Is there a gap in a four-state chain with the moves 03 ↔ 12 and 21 ↔ 30?

Each site of an infinite chain has the states |0⟩, |1⟩, |2⟩, |3⟩, and H = Σhᵢ, where hᵢ acts on 2 consecutive sites as P₁ + P₂ + (1/2)P₃, with orthogonal projectors on
P₁: |03⟩ − |12⟩
P₂: |21⟩ − 2|30⟩
P₃: the span of |10⟩, |11⟩
Bound Δ, the infimum of the positive spectrum over all finite defects and domain walls between zero-energy states.

All bounds are rounded outwards (lower ones down, upper ones up). The percentage width comes from the printed bounds, as does the factor after “at least”, which is rounded down.

The moves conserve the counts N(1) − N(2) and N(1) + N(3). Up to period 3, the repeating patterns on which no term acts are 0, 2, 3, 02, 13, 23, 002, 022, 133, 223 and 233.

Upper bounds. H maps a finite defect in such patterns only to other shapes and positions of it, and any positive level among these is at least Δ. A search of thousands of defects for low levels gave these examples:
- …222 03 000…, …222 12 000…, …222 021 000… and …222 302 000… form a closed class, which stays in place. On it 10H = [[13,−5,−4,0], [−5,7,0,−4], [−4,0,7,0], [0,−4,0,8]]. Here the lowest level is at most 0.1568, a root of 100x⁴ − 350x³ + 390x² − 155x + 16.
- …000 203 000…, …000 212 000…, …000 302 000…, …000 2021 000… and …000 1202 000… form a closed class, which stays in place. On it 10H = [[13,−5,0,−4,0], [−5,7,−4,0,0], [0,−4,13,0,−5], [−4,0,0,7,0], [0,0,−5,0,5]]. Here the lowest level is at most 0.1191.
- …000 20203 000… belongs to a closed class of 7 shapes, which stays in place. Here the lowest level is at most 0.09267.
- …3131 222… reaches more than 1000 shapes. Keeping 3, 10, 40, 200, 1000 of them, always adding the narrowest neighbour (widths up to 3, 10, 40, 200, 1000), and minimizing ⟨H²⟩/⟨H⟩, which ignores zero modes, gives Δ ≤ 0.293, 0.0834, 0.0538, 0.05142, 0.05133.

On 3 sites, h₁+h₂ splits the strings on which it acts into connected classes:
003 012 (and 4 more with this spectrum): [[1,−1], [−1,1]]/2, eigenvalues 0, 1
010 (and 7 more with this spectrum): 1/2
021 030 120 (and 1 more with this spectrum): [[2,−4,0], [−4,13,−5], [0,−5,5]]/10, characteristic polynomial x(5x² − 10x + 3), eigenvalues 0, (5 − √10)/5, (5 + √10)/5
031 121 130 (and 1 more with this spectrum): [[5,−5,0], [−5,7,−4], [0,−4,8]]/10, characteristic polynomial x(10x² − 20x + 9), eigenvalues 0, (10 − √10)/10, (10 + √10)/10
103 112: [[2,−1], [−1,2]]/2, eigenvalues 1/2, 3/2
110 (and 1 more with this spectrum): 1
210 300 (and 1 more with this spectrum): [[7,−4], [−4,8]]/10, characteristic polynomial 10x² − 15x + 4, eigenvalues (15 − √65)/20, (15 + √65)/20

Lower bounds. Let εₘ be the least nonzero level of m consecutive terms with open ends. Terms more than 1 apart commute, so their products are ≥ 0, and ‖h‖ ≤ 1. Squaring the block and adding its translates, as Knabe did, then gives Δ ≥ (mεₘ − 1)/(m − 1), which no length below makes positive. More flexibly, a semidefinite program makes Σᵢⱼhᵢhⱼ/(m − |i − j|) − γΣhᵢ/m + Y⊗1 − 1⊗Y ≥ 0 on the block, where Y acts on the excited states of m − 1 terms, within each class of strings that they connect. Over all translates Y cancels and only distant products are missing, so H² ≥ γH and Δ ≥ γ.
m | largest matrix | εₘ ≥ | in the class of | unknowns in Y | γ | seconds
2 | 3 | 0.3468 | 210 | 4 | fails (≈ −0.26) | 0.02
3 | 6 | 0.1875 | 0210 | 36 | none | 0.08
4 | 10 | 0.1567 | 20210 | 240 | 0.0480 | 2
5 | 20 | 0.1190 | 020210 | 1418 | 0.05065 | 6

What mattered at m = 5. Each version of that inequality is limited by a worst block state (uncertified), whose products at distance 0, 1, … add up to about the best γ, in units of its energy. With Y = 0 it has 10, 19, 30, 28, 13% of its energy on successive terms (averaged over degenerate states), whereas Y forces equal shares.
version | % of its energy in the leading parts of h | products by distance | γ
Y = 0 | P₂: 47, P₁: 40, P₃: 13 | 0.934, −1.015, ≈0, ≈0, ≈0 | none
no products beyond distance 1 | P₂: 51, P₁: 49 | 1.000, −1.049 | none
full | P₂: 50, P₁: 50 | 1.0000, −0.9550, 0.0055, 0.0001, ≈0 | 0.05065

So 0.05065 ≤ Δ ≤ 0.05133, a width of 1.3% of the upper bound. The level ε₅ exceeds Δ by a factor of at least 2.3.